A lower bound from overlapping impurity models for a hexagonal antiprism in the Hubbard model

The 12 sites have one orbital each, and the 24 bonds are 1–2–…–12, 1–3, 1–11, 1–12, 2–4, 2–12, 3–5, 4–6, 5–7, 6–8, 7–9, 8–10, 9–11 and 10–12. The Hamiltonian is H = −t Σ hᵢⱼ + U Σ nᵢ↑nᵢ↓, where hᵢⱼ = Σσ (c†ᵢσ cⱼσ + h.c.) hops along a bond. Here t = 1 and U = 6, so energies are in units of t.

We bound E₀, the lowest energy of this finite lattice model with 12 electrons, by writing H as small impurity models plus free electrons.

Bounds are rounded outwards (lower ones down, upper ones up). Gaps and their percentages come from the printed numbers.

The one-electron levels are −4, −2.732 (twice), 0 (three times), 0.732 (twice) and 2 (four times), so 12 free electrons close a shell below a gap of 0.732. The best determinant found, which breaks spin symmetry with |n↑ − n↓| up to 0.85, gives −5.634 and a Lanczos vector of spin 0 over 853,776 determinants gives E₀ ≤ −6.700. The difference, 1.066, serves as the correlation energy.

Let P be the spin-summed density matrix of free electrons at a temperature τ. For τ = 2, the best of seven tried for single sites, the chemical potential is 0.11 and the occupations, each rounded from its full value, are 1.77, 1.61 (×2), 1.03 (×3), 0.84 (×2) and 0.56 (×4). In P, site i is tied to just one other orbital, its bath fᵢ ∝ Σ Pᵢⱼcⱼ over j ≠ i. Since 6n↑n↓ = 3(n − 1)² + 3(n − 1), we take from H, for each site, the two-orbital piece 3(nᵢ − 1)² − vΣσ(c†ᵢσfᵢσ + h.c.) + a(nᵢ − 1) + b(Σσ f†ᵢσfᵢσ − 1), with fᵢ normalized. What remains has no interaction, and the lowest energies of all the parts add up to a lower bound, although the fᵢ overlap. A piece's lowest energy is taken over all electron numbers. Below, fᵢ is row i of 100P, rounded and without its smallest entries, for the first of the equivalent sites; v, a and b are tuned; and the slack is the piece's mean in the symmetry-averaged trial state less its bound.

sites | fᵢ ∝ | v | a | b | energy ≥ | slack
1, 2, 3, 4, 5, 6, 7, 8, 9, 10, 11, 12 | 21c₂ + 21c₃ + 21c₁₁ + 21c₁₂ − 2c₄ − 2c₁₀ | 0.72 | −0.41 | −0.42 | −0.5834 | 0.202

The 12 pieces add up to at least −7.0008. H's one-body matrix less theirs has eigenvalues e = 0.42077 (twice), 0.55063 (three times), 0.66359, 0.67218 (twice), 1.33796 (twice) and 1.39136 (twice), and the remainder is Σ e(n − 1) over those orbitals. With 12 electrons Σ e(n − 1) is at least −3.646, so E₀ ≥ −3.646 − 7.0008 = −10.6468. The 12 pieces' slacks add up to 2.424, which is 61% of the 3.9468 between this and the upper bound. The pieces take so much hopping that the gap at the Fermi level shrinks from 0.732 to 0.00859 in the remainder.

With P unrounded, τ sets how far the baths reach. A piece can also be a bond with its baths (orthogonalized to it and each other), any one-body terms and tuned shares of U. Each bound is found and verified in about 0.04 s for sites and 0.3 s for bonds, and gaps are shares of the correlation energy.

τ | neighbours' share of Σ Pᵢⱼ², i ≠ j | E₀ ≥ from 12 sites | gap | E₀ ≥ from 24 bonds | gap
0.1 | 65% | −14.821 | 762% | −12.056 | 502%
0.2 | 73% | −13.906 | 676% | −11.581 | 458%
0.3 | 80% | −12.925 | 584% | −11.060 | 409%
0.5 | 88% | −12.067 | 503% | −10.159 | 324%
0.7 | 93% | −11.496 | 450% | −9.394 | 253%
1 | 97% | −10.640 | 370% | −9.111 | 226%
2 | 99% | −10.572 | 363% | −9.264 | 241%

At τ = 1, the 48 connected triples with their baths (up to six orbitals, 13 s) give E₀ ≥ −8.235, a gap of 144%. Without baths, the bounds and gaps are −18.929 (1147%) for sites, −17.089 (975%) for bonds, −12.886 (580%) for triples and −11.006 (404%) for connected sets of four. At best, −8.235 ≤ E₀ ≤ −6.700. At other U, the best of those temperatures give:

U | best determinant | E₀ ≤ | τ | E₀ ≥ from sites | gap | τ | E₀ ≥ from bonds | gap
0.5 | −17.4282 | −17.4708 | 0.2 | −17.6661 | 458% | 0.1 | −17.5683 | 229%
1 | −15.928 | −16.095 | 0.3 | −16.709 | 368% | 0.2 | −16.431 | 201%
2 | −12.928 | −13.576 | 2 | −15.281 | 263% | 0.3 | −14.611 | 160%
4 | −7.976 | −9.433 | 1 | −12.461 | 208% | 1 | −11.452 | 139%
8 | −4.333 | −5.329 | 2 | −9.167 | 385% | 1 | −7.548 | 223%